Seven strictly correlated electrons in a Gaussian dot with a dome-shaped core

In the continuous plane, seven electrons have a density ρ that is the sum of a part ∝ (1 − r²/4)³ for r < 2, holding 2, and a part ∝ exp(−r²/4), holding 5. Pairs at distance d repel with w = 1/d. V is the least mean repulsion of any plan, a joint distribution of the 7 positions with density ρ.

Bounds on V are rounded outwards (lower ones down, upper ones up), and percentages come from the printed numbers unless stated otherwise.

A first bound uses only ∫r²ρ = 2·0.8 + 5·4 = 21.6. As Σ_{i<j} d² = 7Σ|r_i|² − |Σr_i|², the mean d² of the 21 pairs is at most (1/3)·21.6 = 7.2, and since w is falling and convex in d², V is at least 21 times w at that d²: V ≥ 7.8.

Upper bounds. The mean number N(r) within r is 1, 2, … at r = 0.581, 0.871, 1.15, 1.47, 1.91, 2.54. Cut ρ into 1400 thin annuli of equal weight, deal them into 200 equally likely configurations, optimize each one's angles and rotate it at random. Placing electrons at N(r) = t, 1 + t, 2 + t, … for 0 < t < 1 gives V ≤ 10.6432, the zigzag t, 2 − t, 2 + t, 4 − t, 4 + t, … gives 10.5678, and annealing the deal gives 10.5507 (4 s).

Lower bounds. Suppose w ≥ g = u(r) + u(r′) + Σ_{l≤L} K_l(r, r′) cos lθ at all radii and mutual angles θ, where each kernel K_l is positive semidefinite. Summed over all pairs and self-pairs, its term is a sum of squared multipole moments, which average at least those of ρ (zero for l > 0). So V ≥ 6∫ρu + ½∬ρρK₀ − ½Σ∫ρK_l(r, r). A semidefinite program finds g in 18 radial splines, and interval arithmetic checks it everywhere, lowering it slightly where needed. Gaps to the best plan are relative to its repulsion:
L | unknowns | V ≥ | gap | time | g at r = r′ = 1.3
0 | 171 | 8.3339 | 21% | 5 s | 0.385
1 | 342 | 10.0869 | 4.4% | 7 s | 0.537 + 0.201 cos θ
2 | 513 | 10.4649 | 0.81% | 9 s | 0.615 + 0.304 cos θ + 0.074 cos 2θ
3 | 684 | 10.5248 | 0.25% | 10 s | 0.653 + 0.359 cos θ + 0.112 cos 2θ + 0.024 cos 3θ
4 | 855 | 10.5250 | 0.24% | 10 s | 0.653 + 0.360 cos θ + 0.113 cos 2θ + 0.024 cos 3θ
Terms of g under 0.0005 in size are left out.

So 10.5250 ≤ V ≤ 10.5507. What follows is uncertified. In the best plan, multipole fluctuations account for 5% of the unrounded gap (l = 0), 37% (l = 1) and 4% (l = 2). The rest is any other l, w − g on the plan's pairs, and discretization.

The bound's derivative approximates the Kantorovich potential v = δV/δρ; a trap −v would balance the repulsion. The last three columns are averages over the best plan, for an electron at r and for the count within r:
r | N(r) | ρ | v − v(3.6) | r² × outward force | distance to nearest neighbour | count's variance
0.25 | 0.20 | 1.0 | 3.32 | 0.05 | 1.1 | 0.16
0.44 | 0.60 | 0.93 | 3.15 | 0.21 | 1.1 | 0.24
0.66 | 1.25 | 0.81 | 2.89 | 0.62 | 1.1 | 0.19
0.84 | 1.89 | 0.69 | 2.63 | 1.09 | 1.1 | 0.40
1 | 2.47 | 0.58 | 2.39 | 1.56 | 1.2 | 0.40
1.2 | 3.18 | 0.44 | 2.09 | 2.16 | 1.2 | 0.17
1.4 | 3.80 | 0.33 | 1.80 | 2.73 | 1.3 | 0.18
1.7 | 4.56 | 0.21 | 1.41 | 3.44 | 1.5 | 0.54
2 | 5.16 | 0.15 | 1.07 | 4.00 | 1.7 | 0.43
2.4 | 5.82 | 0.094 | 0.710 | 4.57 | 1.9 | 0.15
2.9 | 6.39 | 0.049 | 0.358 | 5.04 | 2.3 | 0.31
3.6 | 6.80 | 0.016 | 0 | 5.51 | 2.8 | 0.16

How closely the rounded series for g follow w at r = r′ = 1.3:
θ | w | L = 1 | L = 2 | L = 4
15° | 2.947 | 0.731 | 0.973 | 1.116
30° | 1.486 | 0.711 | 0.915 | 1.021
45° | 1.005 | 0.679 | 0.830 | 0.891
60° | 0.769 | 0.638 | 0.730 | 0.753
75° | 0.632 | 0.589 | 0.630 | 0.631
90° | 0.544 | 0.537 | 0.541 | 0.540
105° | 0.485 | 0.485 | 0.472 | 0.479
120° | 0.444 | 0.437 | 0.426 | 0.441
150° | 0.398 | 0.363 | 0.389 | 0.398
180° | 0.385 | 0.336 | 0.385 | 0.382

Each program's dual is a relaxed pair distribution. In any plan 7 + 2⟨Σ_{i<j} cos lθ⟩ is a mean square, but these distributions need to keep it nonnegative only for l ≤ L:
l | L = 1 | L = 2 | L = 4 | plan
1 | 0.5 | 0.03 | 0.1 | 0.1
2 | −29 | 2.3 | 1.7 | 2.4
3 | 23 | −15 | 2.4 | 0.6
4 | 31 | 28 | 2.7 | 5
5 | −13 | −0.1 | 23 | 19
6 | −3 | 17 | −1.6 | 6

Some of the plan's configurations, as radii and angles from the outermost, with their repulsion before rounding:
4.1 at 0°, 1.5 at 179°, 1.5 at 250°, 1.5 at 108°, 1.0 at 319°, 1.0 at 39°, 0.18 at 180°: repulsion 10.6
3.4 at 0°, 1.9 at 153°, 1.7 at 226°, 1.2 at 87°, 1.1 at 293°, 0.80 at 12°, 0.31 at 179°: repulsion 10.6
3.0 at 0°, 2.1 at 156°, 1.8 at 230°, 1.2 at 90°, 0.99 at 293°, 0.72 at 17°, 0.40 at 181°: repulsion 10.6
2.7 at 0°, 2.2 at 146°, 2.1 at 224°, 1.2 at 84°, 1.0 at 284°, 0.62 at 7°, 0.48 at 181°: repulsion 10.6
2.6 at 0°, 2.4 at 158°, 2.1 at 281°, 1.3 at 64°, 0.89 at 226°, 0.59 at 133°, 0.55 at 336°: repulsion 10.5